Temple's bound with a proved gap for the cation of [5]dendralene in the Hubbard model

The neutral parent is C₁₀H₁₂, with the SMILES C=CC(=C)C(=C)C(=C)C=C. Its 10 carbons, numbered in that order, have one π orbital each, and the nine bonds are 1–2–3–4, 5–6, 7–8, 9–10, 3–5, 5–7 and 7–9. The Hamiltonian is H = −t Σ hᵢⱼ + U Σ nᵢ↑nᵢ↓, where hᵢⱼ = Σσ (c†ᵢσ cⱼσ + h.c.) hops along a bond. Here t = 1 and U = 0.5, so energies are in units of t.

With nine π electrons and total spin 1/2, this finite lattice model has 27,720 multiplets, with energies E₀ ≤ E₁ ≤ …. We bound E₀ from both sides, using only products of the Hamiltonian with vectors.

Bounds are rounded outwards: lower ones (including Temple's ρ) down, and upper ones (the mean energies) up. Differences and percentages come from the printed numbers.

Temple's inequality says that a state with mean energy m and variance σ² gives E₀ ≥ m − σ²/(ρ − m), provided that m < ρ ≤ E₁. It follows from ⟨(H − E₀)(H − ρ)⟩ ≥ 0. A Ritz value for E₁ is an upper bound, so it can't serve as ρ. But the repulsion is positive, so no level Eⱼ falls as U grows, and at U = 0 all are known. The Hückel levels are ±2.189, ±1.618, ±1, ±0.618 and ±0.457. Listing their occupations from the lowest up, the free doublets begin:

level | occupations | energy
E₀ | 22221 | −11.307
E₁ | 22212 | −11.146
E₂ | 22122 | −10.764
E₃ | 222201 | −10.393
E₄–E₆ | 2222001, 222111 | −10.232
E₇ | 21222 | −10.146
E₈–E₁₀ | 2221101, 222021 | −10.071
E₁₁ | 2220201 | −9.910

The free E₁ gives ρ = −11.146, but at U = 0.5 the best trial state has m = −10.359061, which is above it. So start from E₁₁ ≥ −9.910 and raise U in steps, with the start and the steps planned from the numerical low spectrum up to the final U. Eⱼ ≥ x means that at most j levels lie below x, so finding i of them in a window under x leaves at most j − i below the window, there and at all larger U. Residuals verify each value to 10⁻⁴ (0.8 s in all, without the planning).

U | known | eigenvalues found below that | conclusion
0.05 | E₁₁ ≥ −9.910 | −9.9583, −9.9679, −9.9744, −10.0460, −10.1180, −10.1309, −10.1346 | E₄ ≥ −10.135
0.1 | E₄ ≥ −10.135 | −10.1962 | E₃ ≥ −10.197
0.25 | E₃ ≥ −10.197 | −10.2776 | E₂ ≥ −10.278
0.45 | E₂ ≥ −10.278 | −10.2884 | E₁ ≥ −10.289

So ρ = −10.289 is valid at U = 0.5, whereas such a chain from E₃ or E₄ is estimated to end near −10.57 or −10.38. The trial states are Lanczos vectors grown from the free ground doublet, which has Σ⟨nᵢ↑nᵢ↓⟩ = 2×0.216 + 2×0.243 + 2×0.228 + 2×0.147 + 0.221 + 0.112 = 2.001, and so m ≈ −11.307 + 0.5×2.001. The tridiagonal matrix begins with −10.31, −5.48, −4.56, −3.13, −0.92 on its diagonal and 0.47, 1.84, 2.58, 3.68 beside it. Lehmann's bound is Temple's for the vector of the same Krylov space that makes it highest. Widths are shares of the 0.0523 that m gains in all.

Lanczos steps | m ≥ E₀ | σ² | ρ − m | Temple | width | Lehmann | width
0 | −10.30678 | 0.216 | 0.01778 | −22.5 | 23314% | −22.5 | 23314%
1 | −10.351 | 0.0305 | 0.062 | −10.85 | 954% | −10.79 | 839%
2 | −10.3571 | 0.00776 | 0.0681 | −10.48 | 235% | −10.446 | 170%
3 | −10.358 | 0.00298 | 0.069 | −10.402 | 84% | −10.388 | 57%
4 | −10.3588 | 0.000847 | 0.0698 | −10.371 | 23% | −10.3674 | 16%
6 | −10.3590 | 0.000177 | 0.0700 | −10.3616 | 5.0% | −10.3605 | 2.9%
8 | −10.359055 | 0.000034 | 0.070055 | −10.35955 | 0.95% | −10.35934 | 0.54%
10 | −10.359061 | 0.0000060 | 0.070061 | −10.359147 | 0.16% | −10.359112 | 0.098%

Taking E₀ ≈ −10.359061, after two steps the upper bound is off by 0.0020 and Temple's by 0.12. The inequality allows the admixed states to sit at ρ, 0.0701 above E₀, while their typical excitation energy σ²/(m − E₀) is 0.00776/0.0020 ≈ 3.9. The numerical E₁ ≈ −10.198 in place of ρ would narrow Temple's last bracket by a factor of 2.30. Temple's last bound is −10.359147, and Lehmann's best gives −10.359112 ≤ E₀ ≤ −10.359061. This doublet is nondegenerate, with the next at least 0.070061 higher.